Which occupied and virtual blocks of T1 and T2 matter: 9 electrons in 7 orbitals of the radical O=[SiH] with its O–Si bond stretched to 2.50 Å

The radical HOSi (SMILES O=[SiH]), with its O–Si bond stretched from 1.51 to 2.50 Å. It lies in the xy plane. Bond lengths in Å: Si–H 1.46. We keep 9 electrons in 7 localized ROHF/def2-SVP orbitals of the doublet, and freeze the other 14. Filled in the mean field: 1 = s(O), 2 = σ(Si–H), 3 = s(Si), 4 = pz(O). Half filled: 5 = p(O). Empty: 6 = pz(Si), 7 = σ*(Si–H).

H = Σ h_pq E_pq + ½ Σ (pq|rs)(E_pq E_rs − δ_qr E_ps), where E_pq = a_p†a_q + b_p†b_q, and a and b annihilate up and down electrons. Our bounds are for this finite model, defined by these rounded integrals, with h_pq = h_qp, (pq|rs) = (qp|rs) = (rs|pq) and all others zero. Repulsion integrals under 4 were replaced by their mean field. All energies are in millihartree.
h11 = −4527, h22 = −2578, h33 = −2522, h44 = −3894, h55 = −3962, h66 = −2294, h77 = −2040, h12 = 5, h13 = −30, h15 = 19, h17 = −51, h23 = −158, h25 = −41, h27 = −90, h35 = 70, h37 = −29, h46 = 211, h57 = 97
(11|11) = 808, (11|22) = 153, (11|33) = 192, (11|44) = 731, (11|55) = 751, (11|66) = 196, (11|77) = 178, (22|22) = 594, (22|33) = 296, (22|44) = 161, (22|55) = 161, (22|66) = 317, (22|77) = 484, (33|33) = 450, (33|44) = 203, (33|55) = 203, (33|66) = 369, (33|77) = 330, (44|44) = 750, (44|55) = 693, (44|66) = 208, (44|77) = 186, (55|55) = 791, (55|66) = 204, (55|77) = 187, (66|66) = 371, (66|77) = 323, (77|77) = 447
(14|14) = 141, (15|15) = 146, (23|23) = 11, (26|26) = 16, (27|27) = 113, (36|36) = 74, (37|37) = 39, (45|45) = 38, (46|46) = 13, (67|67) = 21
(11|13) = 7, (11|17) = 20, (11|25) = 11, (11|27) = 19, (11|35) = −20, (11|37) = −12, (11|46) = −75, (11|57) = −37, (22|12) = 4, (22|17) = −7, (22|23) = 29, (22|25) = −12, (22|27) = −93, (22|35) = 7, (22|37) = 61, (22|46) = 16, (22|57) = 13, (33|13) = −5, (33|15) = −10, (33|27) = 50, (33|35) = 9, (33|37) = −22, (33|46) = 18, (33|57) = 5, (44|17) = 15, (44|25) = 10, (44|27) = 21, (44|35) = −18, (44|37) = −13, (44|46) = −75, (44|57) = −32, (55|13) = 4, (55|17) = 16, (55|25) = 12, (55|27) = 21, (55|35) = −21, (55|37) = −14, (55|46) = −68, (55|57) = −38, (66|13) = −5, (66|15) = −4, (66|23) = 15, (66|27) = 39, (66|35) = 7, (66|37) = 14, (66|46) = 18, (66|57) = 5, (77|13) = −4, (77|15) = −4, (77|17) = −5, (77|23) = 14, (77|25) = −8, (77|27) = −63, (77|35) = 6, (77|37) = 33, (77|46) = 14, (77|57) = 11
(13|15) = −4, (14|16) = −21, (14|36) = 6, (15|17) = −10, (15|37) = 5, (23|27) = 9, (23|37) = 18, (25|27) = 6, (26|36) = 15, (26|67) = 16, (27|37) = −11, (27|57) = −4, (34|36) = 8, (36|56) = 4, (36|67) = 19, (45|56) = −5, (46|57) = 5

We want the energy E of the lowest doublet to within 0.5, using only some blocks of the three-index conditions. A block takes each factor from one class of the mean field's orbitals: occupied (o), {1,2,3,4}; singly occupied (s), {5}; virtual (v), {6,7}. The variational 2-RDM (two-electron reduced density matrix) lower bound, or bootstrap, is a semidefinite program. Its unknowns are the one- and two-body moments (expectation values), and it minimizes ⟨H⟩ under conditions that the true state meets. The moments that it finds, the minimizer, need not be those of any state. They can be taken real, and averaged over spin rotations and the changes of orbitals' signs that leave H unchanged. For an open shell, averaging over rotations makes the program smaller but the bound weaker. We start with the sum rules ⟨N⟩ = 9, ⟨E_pq N⟩ = 9⟨E_pq⟩ and ⟨S²⟩ = ¾, and with ⟨O†O⟩ ≥ 0 for every O that removes two electrons (the P condition), adds two (Q) or moves one (G). At each step we try further conditions, shortlist them, and from that list keep the cheapest that meets the target, or else the cheapest that gains at least half as much as the best. A new block can be a matrix of its own, or share one with other blocks, which adds the entries between them. If it joins the last matrix that we kept, we count only the rise in cost.

For orbital 1, say, α1 = a1†a1, β1 = b1†b1, α1′ = 1 − α1, n1 = E11, m1 = 2 − n1, q1 = n1 − 1, S1 is its spin, and z1 and d1 project on zero and double occupation. A configuration lists the number of electrons in each orbital. The upper bound comes from a trial state, here the lowest doublet eigenvector, at −18354.74. Its main configurations, with their weights rounded down, are 2222100 96.2%, 2202120 2.5%, 2022102 0.83%, 2112102 0.11%, 2202102 0.08%, 2221110 0.06%. Numbers are computed in floating point unless they are called proved. Proved bounds are rounded outwards. Unproved energies and gains can be off by 1 in their last digit, as we round them so that they add up. Working uses the printed numbers, an expectation value given without working uses the unrounded moments, and a 0 may be a small number rounded.

Step 1. P, Q and G give −18364.59, which leaves a gap of 9.85. We show a few of the moments, rounded, in units of 10⁻⁴. We mostly pick ones that differ a lot from the trial state's, or that a test below depends on.
moment | meaning | trial state | minimizer
d7 | σ*(Si–H) doubly occupied | 106 | 150
m4 | holes in pz(O) | 10 | 3369
q5 | excess electrons in p(O) | −1 | 2133
m3n6 | holes in s(Si) times electrons in pz(Si) | 1023 | 2108
S5·S7 | spin correlation of p(O) and σ*(Si–H) | 0 | −118
E64 | an electron from pz(O) to pz(Si) | −96 | 615
E64n6 | an electron from pz(O) to pz(Si), times electrons in pz(Si) | 1 | −498
Against the trial state, the minimizer changes the terms of H that move no electrons by +27.2. Among the others, it saves most on moving an electron from pz(O) to pz(Si) (−15.1), then an electron from σ(Si–H) to s(Si) (−7.4).

To find the numbered tests, we scan thousands of simple three-index inequalities at the minimizer, and pick a few that it breaks, favouring short ones with a large estimated gain.

Erdahl's T1 condition is ⟨O†O + OO†⟩ ≥ 0 for any sum O of products of three annihilators. The three-body terms cancel.
(1) This tests the amplitude for moving an electron from pz(O) to pz(Si) with the T1 operators u = a3a6b6, v = a3a4b6 and w = a3b4a6, writing (u,v) for ⟨u†v + vu†⟩.
(u,u) = ⟨α3α6β6 + α3′α6′β6′⟩ = ⟨½ m3 + d6 − ½ m3n6⟩ = ½(1139) + 330 − ½(2108) = −154.5, which is already impossible
(v,v) = ⟨α3α4β6 + α3′α4′β6′⟩ = ⟨½ n6 + ¼ m3m4 − ¼ m3n6 − ¼ m4n6 + ⅓ S3·S4 − ⅓ S3·S6 − ⅓ S4·S6⟩ = ½(2515) + ¼(1378) − ¼(2108) − ¼(2583) + ⅓(72) − ⅓(19) − ⅓(−1184) ≈ 842
(w,w) = ⟨α3β4α6 + α3′β4′α6′⟩ = ⟨½ n6 + ¼ m3m4 − ¼ m3n6 − ¼ m4n6 − ⅓ S3·S4 + ⅓ S3·S6 − ⅓ S4·S6⟩ = ½(2515) + ¼(1378) − ¼(2108) − ¼(2583) − ⅓(72) + ⅓(19) − ⅓(−1184) ≈ 806
(u,v) = ⟨−a6†a4α3′ + a6†a4β6⟩ = ⟨½ E64n6 − ⅙ E64m3 − ⅙ E63E34⟩ = ½(−498) − ⅙(216) − ⅙(118) ≈ −305
(u,w) = ⟨b6†b4α3′ − b6†b4α6⟩ = ⟨−½ E64n6 + ⅓ E64m3 − ⅙ E63E34⟩ = −½(−498) + ⅓(216) − ⅙(118) ≈ 301
(v,w) = ⟨−a4†b6†b4a6⟩ = ⟨⅔ S4·S6⟩ = ⅔(−1184) ≈ −789
For O = 5u + v − w, (O,O) = 25(−154.5) + 842 + 806 + 10(−305) − 10(301) − 2(−789) = −6696.5, which is impossible. The trial state gives 587.

T2 is like T1, but for products of a creator followed by two annihilators.
(2) This tests a diagonal element of T2 on p(O) and σ*(Si–H), with u = b7†a5a7.
(u,u) = ⟨α5α7β7′ + α5′α7′β7⟩ = ⟨½ n7 − d7 + ⅔ S5·S7⟩ = ½(311) − 150 + ⅔(−118) ≈ −73, which is impossible. The trial state gives 3.

A condition's cost is its number of Lagrange multipliers: one for an equation or inequality, and r(r + 1)/2 for each spin block with r rows, which makes 3724 for P, Q and G. Its least eigenvalue is that of its matrix at the current minimizer, in the moments' units, with a row for each distinct product of operators. Its gain is the rise in the bound when we add it and solve again.
condition | cost | least eigenvalue | gain
T1 on ooo | 220 | 6658 | 0.00
T1 on oos | 157 | 3165 | 0.00
T1 on oov | 606 | −44 | 0.11
T1 on oss | 10 | 840 | 0.00
T1 on osv | 172 | −72 | 0.21
T1 on ovv | 146 | −205 | 1.45
T1 on ssv | 3 | 47 | 0.00
T1 on svv | 11 | 3686 | 0.00
T1 on vvv | 3 | 7871 | 0.00
T2 on o†oo | 2380 | −117 | 0.23
T2 on o†os | 664 | −46 | 0.04
T2 on o†ov | 2608 | −180 | 0.49
T2 on o†ss | 10 | 3.5 | 0.00
T2 on o†sv | 172 | 3568 | 0.00
T2 on o†vv | 146 | 7295 | 0.00
T2 on s†oo | 157 | 3574 | 0.00
T2 on s†os | 46 | 3726 | 0.00
T2 on s†ov | 172 | −49 | 0.05
T2 on s†ss | 1 | 6067 | 0.00
T2 on s†sv | 13 | 3796 | 0.00
T2 on s†vv | 11 | 4256 | 0.00
T2 on v†oo | 606 | 6648 | 0.00
T2 on v†os | 172 | 3743 | 0.00
T2 on v†ov | 664 | −23 | 0.07
T2 on v†ss | 3 | 1256 | 0.00
T2 on v†sv | 46 | −74 | 0.25
T2 on v†vv | 39 | 3.3 | 0.00
We keep T1 on ovv, and the gap falls to 8.40.

Step 2.
moment | meaning | trial state | minimizer
m4 | holes in pz(O) | 10 | 2564
q5 | excess electrons in p(O) | −1 | 1662
m3m4 | holes in s(Si) times holes in pz(O) | 1 | 1384
m3n6 | holes in s(Si) times electrons in pz(Si) | 1023 | 1951
E64 | an electron from pz(O) to pz(Si) | −96 | 895

(3) This tests the amplitude for moving an electron from pz(O) to pz(Si) with the T1 operators u = a3a6b6 and v = a3a4b6.
(u,u) = ⟨α3α6β6 + α3′α6′β6′⟩ = ⟨½ m3 + d6 − ½ m3n6⟩ = ½(1124) + 446 − ½(1951) = 32.5
(v,v) = ⟨α3α4β6 + α3′α4′β6′⟩ = ⟨½ n6 + ¼ m3m4 − ¼ m3n6 − ¼ m4n6 + ⅓ S3·S4 − ⅓ S3·S6 − ⅓ S4·S6⟩ = ½(2175) + ¼(1384) − ¼(1951) − ¼(2447) + ⅓(29) − ⅓(47) − ⅓(−884) ≈ 623
(u,v) = ⟨−a6†a4α3′ + a6†a4β6⟩ = ⟨½ E64n6 − ⅙ E64m3 − ⅙ E63E34⟩ = ½(−700) − ⅙(156) − ⅙(41) ≈ −383
For O = 3u + v, (O,O) = 9(32.5) + 623 + 6(−383) = −1382.5, which is impossible. The trial state gives 213.

(4) This tests the amplitude for moving a pair from pz(O) to pz(Si) with the T2 operators u = E34a4, v = E36a6 and w = n6a3.
(u,u) = ⟨½ m3 + z4 − ½ m3m4⟩ = ½(1124) + 99 − ½(1384) = −31, which is already impossible
(v,v) = ⟨1 − ½ m3 − n6 + d6 + ½ m3n6⟩ = 10000 − ½(1124) − 2175 + 446 + ½(1951) = 8684.5
(w,w) = ⟨n6 + 2 d6⟩ = 2175 + 2(446) = 3067
(u,v) = ⟨½ E64²⟩ = ½(−1397) = −698.5
(u,w) = 0
(v,w) = ⟨−E63²⟩ = 2938
For O = 8u + v − w, (O,O) = 64(−31) + 8684.5 + 3067 + 16(−698.5) − 16(0) − 2(2938) = −7284.5, which is impossible. The trial state gives 20533.

From here on we list a block on its own only if its least eigenvalue is negative, and among the six lowest for single blocks. We try only a few shared matrices: up to five that add a block to the last matrix that we kept and, from step 3, up to two that pair new blocks of the other type, T1 or T2. Where there are more to choose from, we compare their least eigenvalues, and favour low ones. We solve with 31 conditions, and list 11.
condition | cost | least eigenvalue | gain
T1 on oov | 606 | −62 | 0.18
T1 on osv | 172 | −77 | 0.19
T2 on o†oo | 2380 | −136 | 0.33
T2 on o†ov | 2608 | −86 | 0.43
T2 on s†ov | 172 | −68 | 0.10
T2 on v†sv | 46 | −88 | 0.36
T1 on ovv and ooo in one matrix | 556 | −100 | 1.27
T1 on ovv and oos in one matrix | 437 | −37 | 0.44
T1 on ovv and oov in one matrix | 1166 | −212 | 3.38
T1 on ovv and osv in one matrix | 460 | −77 | 0.46
T1 on ovv and svv in one matrix | 79 | −5.3 | 0.05
We keep T1 on ovv and oov in one matrix, and the gap falls to 5.02.

Step 3.
moment | meaning | trial state | minimizer
d7 | σ*(Si–H) doubly occupied | 106 | 144
m4 | holes in pz(O) | 10 | 1032
q5 | excess electrons in p(O) | −1 | 634
m2n6 | holes in σ(Si–H) times electrons in pz(Si) | 25 | 298
E64 | an electron from pz(O) to pz(Si) | −96 | 495

(5) This tests the amplitude for moving two electrons from pz(O) and p(O) to pz(Si) and σ*(Si–H) with the T1 operators u = a2a6a7, v = a3a6a7 and w = a2a4a5.
(u,u) = ⟨α2α6α7 + α2′α6′α7′⟩ = ⟨½ m2 − ¼ m2n6 − ¼ m2n7 + ¼ n6n7 + ⅓ S2·S6 + ⅓ S2·S7 + ⅓ S6·S7⟩ = 14
(v,v) = ⟨α3α6α7 + α3′α6′α7′⟩ = ⟨½ m3 − ¼ m3n6 − ¼ m3n7 + ¼ n6n7 + ⅓ S3·S6 + ⅓ S3·S7 + ⅓ S6·S7⟩ = 35
(w,w) = ⟨α2α4α5 + α2′α4′α5′⟩ = ⟨½ − ¼ m2 − ¼ m4 + ½ q5 + ¼ m2m4 − ¼ m2q5 − ¼ m4q5 + ⅓ S2·S4 + ⅓ S2·S5 + ⅓ S4·S5⟩ = 4817
(u,v) = ⟨−a3†a2 + a3†a2α6 + a3†a2α7⟩ = ⟨−½ E32 + ⅙ E32n6 + ⅙ E32n7 − ⅙ E62E36 − ⅙ E72E37⟩ = −20
(u,w) = ⟨a6†a7†a5a4⟩ = ⟨⅙ E64E75 − ⅙ E74E65⟩ = −468
(v,w) = 0
For O = 14u + 4v + w, (O,O) = 196(14) + 16(35) + 4817 + 112(−20) + 28(−468) + 8(0) = −7223, which is impossible. The trial state gives 4578.

(6) This tests the amplitude for moving two electrons from pz(O) and p(O) to pz(Si) and σ*(Si–H) with the T2 operators u = b7†a6a7 and v = b7†a4a5.
(u,u) = ⟨α6α7β7′ + α6′α7′β7⟩ = ⟨½ n7 − d7 + ⅔ S6·S7⟩ = ½(304) − 144 + ⅔(−3) = 6
(v,v) = ⟨α4α5β7′ + α4′α5′β7⟩ = ⟨½ − ¼ m4 + ½ q5 − ¼ n7 − ¼ m4q5 + ¼ m4n7 − ¼ q5n7 + ⅓ S4·S5 + ⅓ S4·S7 + ⅓ S5·S7⟩ = 5000 − ¼(1032) + ½(634) − ¼(304) − ¼(792) + ¼(189) − ¼(89) + ⅓(12) + ⅓(−18) + ⅓(−149) ≈ 4758
(u,v) = ⟨a6†a7†a5a4⟩ = ⟨⅙ E64E75 − ⅙ E74E65⟩ = ⅙(−1770) − ⅙(1040) ≈ −468
For O = 15u + v, (O,O) = 225(6) + 4758 + 30(−468) = −7932, which is impossible. The trial state gives 5137.

We solve with 32 conditions, and list 13.
condition | cost | least eigenvalue | gain
T1 on osv | 172 | −75 | 0.22
T2 on o†oo | 2380 | −42 | 0.30
T2 on o†os | 664 | −38 | 0.02
T2 on o†ov | 2608 | −38 | 0.22
T2 on s†ov | 172 | −47 | 0.07
T2 on v†sv | 46 | −92 | 0.38
T1 on ovv, oov and ooo in one matrix | 1244 | −46 | 0.72
T1 on ovv, oov and oos in one matrix | 1021 | −46 | 1.13
T1 on ovv, oov and osv in one matrix | 1068 | −79 | 0.50
T1 on ovv, oov and svv in one matrix | 219 | −24 | 0.08
T1 on ovv, oov and vvv in one matrix | 99 | −10 | 0.14
T2 on s†sv and v†sv in one matrix | 99 | −93 | 0.39
T2 on v†ov and v†sv in one matrix | 1030 | −93 | 0.44
We keep T1 on ovv, oov and oos in one matrix, and the gap falls to 3.89.

Step 4.
moment | meaning | trial state | minimizer
m4 | holes in pz(O) | 10 | 905
q5 | excess electrons in p(O) | −1 | 571
m2q5 | holes in σ(Si–H) times excess electrons in p(O) | 1 | 111
S5·S7 | spin correlation of p(O) and σ*(Si–H) | 0 | −198
E64 | an electron from pz(O) to pz(Si) | −96 | 483
Against the trial state, the minimizer changes the terms of H that move no electrons by +12.1. Among the others, it saves most on moving an electron from pz(O) to pz(Si) (−4.6), then an electron from σ(Si–H) to s(Si) (−2.9), then a pair from σ(Si–H) to σ*(Si–H) (−2.1).

(7) This tests the spins and occupations of σ(Si–H), p(O) and σ*(Si–H) with the T1 operators u = a2a5b7 and v = a2b5a7.
(u,u) = ⟨α2α5β7 + α2′α5′β7′⟩ = ⟨¼ m2 + ¼ n7 − ¼ m2q5 − ¼ m2n7 + ¼ q5n7 + ⅓ S2·S5 − ⅓ S2·S7 − ⅓ S5·S7⟩ = ¼(306) + ¼(287) − ¼(111) − ¼(465) + ¼(−4) + ⅓(0) − ⅓(−1) − ⅓(−198) ≈ 70
(v,v) = ⟨α2β5α7 + α2′β5′α7′⟩ = ⟨¼ m2 + ¼ n7 − ¼ m2q5 − ¼ m2n7 + ¼ q5n7 − ⅓ S2·S5 + ⅓ S2·S7 − ⅓ S5·S7⟩ = ¼(306) + ¼(287) − ¼(111) − ¼(465) + ¼(−4) − ⅓(0) + ⅓(−1) − ⅓(−198) ≈ 69
(u,v) = ⟨−a5†b7†b5a7⟩ = ⟨⅔ S5·S7⟩ = ⅔(−198) = −132
For O = u + v, (O,O) = 70 + 69 + 2(−132) = −125, which is impossible. The trial state gives 20.5.

We solve with 31 conditions, and list 13.
condition | cost | least eigenvalue | gain
T1 on osv | 172 | −74 | 0.22
T2 on o†oo | 2380 | −24 | 0.13
T2 on o†os | 664 | −32 | 0.00
T2 on o†ov | 2608 | −28 | 0.07
T2 on s†ov | 172 | −46 | 0.04
T2 on v†sv | 46 | −123 | 0.21
T1 on ovv, oov, oos and ooo in one matrix | 1588 | −54 | 0.72
T1 on ovv, oov, oos and oss in one matrix | 266 | −35 | 0.02
T1 on ovv, oov, oos and osv in one matrix | 1372 | −75 | 0.45
T1 on ovv, oov, oos and ssv in one matrix | 131 | −6.2 | 0.02
T1 on ovv, oov, oos and vvv in one matrix | 131 | −12 | 0.14
T2 on v†ov and v†sv in one matrix | 1030 | −124 | 0.29
T2 on s†ov and v†sv in one matrix | 378 | −124 | 0.21
We keep T1 on ovv, oov, oos and osv in one matrix, and the gap falls to 3.44.

Step 5.
moment | meaning | trial state | minimizer
m4 | holes in pz(O) | 10 | 710
m3n6 | holes in s(Si) times electrons in pz(Si) | 1023 | 1240
S4·S6 | spin correlation of pz(O) and pz(Si) | 1 | −259
E64 | an electron from pz(O) to pz(Si) | −96 | 555
E64² | a pair from pz(O) to pz(Si) | −211 | −1360

(8) This tests the amplitude for moving a pair from pz(O) to pz(Si) with the T1 operators u = a3a6b6, v = a3a7b7 and w = a3a4b4.
(u,u) = ⟨α3α6β6 + α3′α6′β6′⟩ = ⟨½ m3 + d6 − ½ m3n6⟩ = ½(680) + 316 − ½(1240) = 36
(v,v) = ⟨α3α7β7 + α3′α7′β7′⟩ = ⟨½ m3 + d7 − ½ m3n7⟩ = ½(680) + 134 − ½(163) = 392.5
(w,w) = ⟨α3α4β4 + α3′α4′β4′⟩ = ⟨1 − ½ m3 − m4 + z4 + ½ m3m4⟩ = 10000 − ½(680) − 710 + 64 + ½(453) = 9240.5
(u,v) = ⟨a7†b7†b6a6⟩ = ⟨½ E76²⟩ = ½(137) = 68.5
(u,w) = ⟨a6†b6†b4a4⟩ = ⟨½ E64²⟩ = ½(−1360) = −680
(v,w) = ⟨a7†b7†b4a4⟩ = ⟨½ E74²⟩ = ½(93) = 46.5
For O = 16u − 3v + w, (O,O) = 256(36) + 9(392.5) + 9240.5 − 96(68.5) + 32(−680) − 6(46.5) = −6626, which is impossible. The trial state gives 8896.

We solve with 30 conditions, and list 11.
condition | cost | least eigenvalue | gain
T2 on o†oo | 2380 | −20 | 0.13
T2 on o†os | 664 | −9.0 | 0.01
T2 on o†ov | 2608 | −9.9 | 0.07
T2 on v†sv | 46 | −1.9 | 0.00
T1 on ovv, oov, oos, osv and ooo in one matrix | 1940 | −50 | 0.72
T1 on ovv, oov, oos, osv and oss in one matrix | 330 | −39 | 0.03
T1 on ovv, oov, oos, osv and ssv in one matrix | 163 | −7.9 | 0.04
T1 on ovv, oov, oos, osv and svv in one matrix | 361 | −19 | 0.05
T1 on ovv, oov, oos, osv and vvv in one matrix | 163 | −22 | 0.24
T2 on o†oo and o†vv in one matrix | 3646 | −42 | 0.29
T2 on o†oo and o†ov in one matrix | 9852 | −36 | 0.23
The last addition has cut the gain of T2 on v†sv from 0.21 to 0.00. We keep T1 on ovv, oov, oos, osv and ooo in one matrix, and the gap falls to 2.72.

Step 6.
moment | meaning | trial state | minimizer
d7 | σ*(Si–H) doubly occupied | 106 | 133
m4 | holes in pz(O) | 10 | 579
q5 | excess electrons in p(O) | −1 | 374
E64 | an electron from pz(O) to pz(Si) | −96 | 479
E64E57 | electrons from pz(O) to pz(Si) and from σ*(Si–H) to p(O) | 1 | 310

(9) This tests the amplitude for moving two electrons from pz(O) and σ*(Si–H) to p(O) and pz(Si) with the T2 operators u = b7†b6a7 and v = b5†b4a7.
(u,u) = ⟨β6α7β7′ + β6′α7′β7⟩ = ⟨½ n7 − d7 − ⅔ S6·S7⟩ = ½(275) − 133 − ⅔(1) ≈ 3.8
(v,v) = ⟨β4β5′α7 + β4′β5α7′⟩ = ⟨¼ m4 + ¼ n7 + ¼ m4q5 − ¼ m4n7 − ¼ q5n7 − ⅓ S4·S5 − ⅓ S4·S7 + ⅓ S5·S7⟩ = ¼(579) + ¼(275) + ¼(437) − ¼(97) − ¼(12) − ⅓(−18) − ⅓(11) + ⅓(−24) ≈ 290
(u,v) = ⟨b5†b6†b7b4⟩ = ⟨⅙ E54E67 − ⅙ E64E57⟩ = ⅙(−218) − ⅙(310) = −88
For O = 5u + v, (O,O) = 25(3.8) + 290 + 10(−88) = −495, which is impossible. The trial state gives 132.

We solve with 28 conditions, and list 11.
condition | cost | least eigenvalue | gain
T2 on o†oo | 2380 | −13 | 0.07
T2 on o†os | 664 | −8.6 | 0.00
T2 on o†ov | 2608 | −7.0 | 0.03
T2 on v†ov | 664 | −10 | 0.00
T2 on v†sv | 46 | −11 | 0.01
T1 on ovv, oov, oos, osv, ooo and oss in one matrix | 410 | −26 | 0.01
T1 on ovv, oov, oos, osv, ooo and ssv in one matrix | 203 | −3.5 | 0.01
T1 on ovv, oov, oos, osv, ooo and svv in one matrix | 445 | −6.6 | 0.02
T1 on ovv, oov, oos, osv, ooo and vvv in one matrix | 203 | −15 | 0.14
T2 on o†oo and o†vv in one matrix | 3646 | −51 | 0.30
T2 on s†sv and v†ov in one matrix | 837 | −39 | 0.03
We keep T2 on o†oo and o†vv in one matrix, and the gap falls to 2.42.

Step 7.
moment | meaning | trial state | minimizer
d7 | σ*(Si–H) doubly occupied | 106 | 130
m4 | holes in pz(O) | 10 | 588
q5 | excess electrons in p(O) | −1 | 394
E64 | an electron from pz(O) to pz(Si) | −96 | 453
E54E67 | electrons from pz(O) to p(O) and from σ*(Si–H) to pz(Si) | 1 | −226
Against the trial state, the minimizer changes the terms of H that move no electrons by +8.21. Among the others, it saves most on moving an electron from pz(O) to pz(Si) (−3.58), then an electron from σ(Si–H) to s(Si) (−2.17), then a pair from σ(Si–H) to σ*(Si–H) (−1.25).

(10) This tests the amplitude for moving two electrons from pz(O) and σ*(Si–H) to p(O) and pz(Si) with the T2 operators u = b7†a4a7, v = b6†a4a6 and w = b7†a5a6.
(u,u) = ⟨α4α7β7′ + α4′α7′β7⟩ = ⟨½ n7 − d7 + ⅔ S4·S7⟩ = ½(270) − 130 + ⅔(1) ≈ 5.7
(v,v) = ⟨α4α6β6′ + α4′α6′β6⟩ = ⟨½ n6 − d6 + ⅔ S4·S6⟩ = ½(844) − 320 + ⅔(−160) ≈ −4.7, which is already impossible
(w,w) = ⟨α5α6β7′ + α5′α6′β7⟩ = ⟨¼ n6 + ¼ n7 + ¼ q5n6 − ¼ q5n7 − ¼ n6n7 + ⅓ S5·S6 + ⅓ S5·S7 + ⅓ S6·S7⟩ = ¼(844) + ¼(270) + ¼(312) − ¼(−25) − ¼(133) + ⅓(−18) + ⅓(−11) + ⅓(1) ≈ 320
(u,v) = ⟨−a6†b7†b6a7⟩ = ⟨⅔ S6·S7⟩ = ⅔(1) ≈ 0.7
(u,w) = ⟨a5†a6†a7a4⟩ = ⟨⅙ E54E67 − ⅙ E64E57⟩ = ⅙(−226) − ⅙(280) ≈ −84
(v,w) = ⟨−a5†b6†b7a4⟩ = ⟨−⅓ E54E67 − ⅙ E64E57⟩ = −⅓(−226) − ⅙(280) ≈ 28.7
For O = 5u − 2v + w, (O,O) = 25(5.7) + 4(−4.7) + 320 − 20(0.7) + 10(−84) − 4(28.7) ≈ −525, which is impossible. The trial state gives 275.

We solve with 27 conditions, and list 12.
condition | cost | least eigenvalue | gain
T1 on ssv | 3 | −9.6 | 0.01
T2 on o†os | 664 | −4.8 | 0.00
T2 on o†ov | 2608 | −6.6 | 0.01
T2 on v†ov | 664 | −4.3 | 0.01
T2 on v†sv | 46 | −2.6 | 0.01
T2 on o†oo, o†vv and o†os in one matrix | 3672 | −20 | 0.03
T2 on o†oo, o†vv and o†ov in one matrix | 8624 | −10 | 0.14
T2 on o†oo, o†vv and v†oo in one matrix | 3502 | −1.3 | 0.03
T2 on o†oo, o†vv and v†ov in one matrix | 3672 | −16 | 0.20
T2 on o†oo, o†vv and v†sv in one matrix | 798 | −2.6 | 0.01
T1 on ssv and vvv in one matrix | 10 | −10 | 0.01
T1 on ssv and svv in one matrix | 22 | −9.9 | 0.01
We keep T2 on o†oo, o†vv and v†ov in one matrix, and the gap falls to 2.22.

We stop here, at our limit of seven steps.

T2′ extends T2 by letting each of its two squares add its own single annihilators, on any of the same orbitals, to O.
These seven additions cost 12963, and fall short of the target. Leaving out each matrix in turn would lose 5.56 and 0.50. For comparison, P, Q and G would leave 2.54 with all of T1 at a cost of 6958, or 1.94 with all of T2′ at a cost of 74781.

For the member of the multiplet with Sz = S, which S₊ annihilates, instead of the average over rotations, P, Q and G alone would cost 10675 and leave an energy gap of 5.38.

For the conditions that we kept, the Lagrange multipliers write H as a constant plus terms with nonnegative expectation values (a sum-of-squares certificate, too long to print). Rounding them and the trial state, checking in exact arithmetic and rounding the result outwards proves −18356.97 ≤ E ≤ −18354.74.
Evaluating the certificate in the trial state shows where the remaining gap is, rounded so as to add up: 0.44 in Q, 0.74 in G, 0.90 in T1 on ovv, oov, oos, osv and ooo in one matrix and 0.14 in T2 on o†oo, o†vv and v†ov in one matrix. The other condition has under 0.01.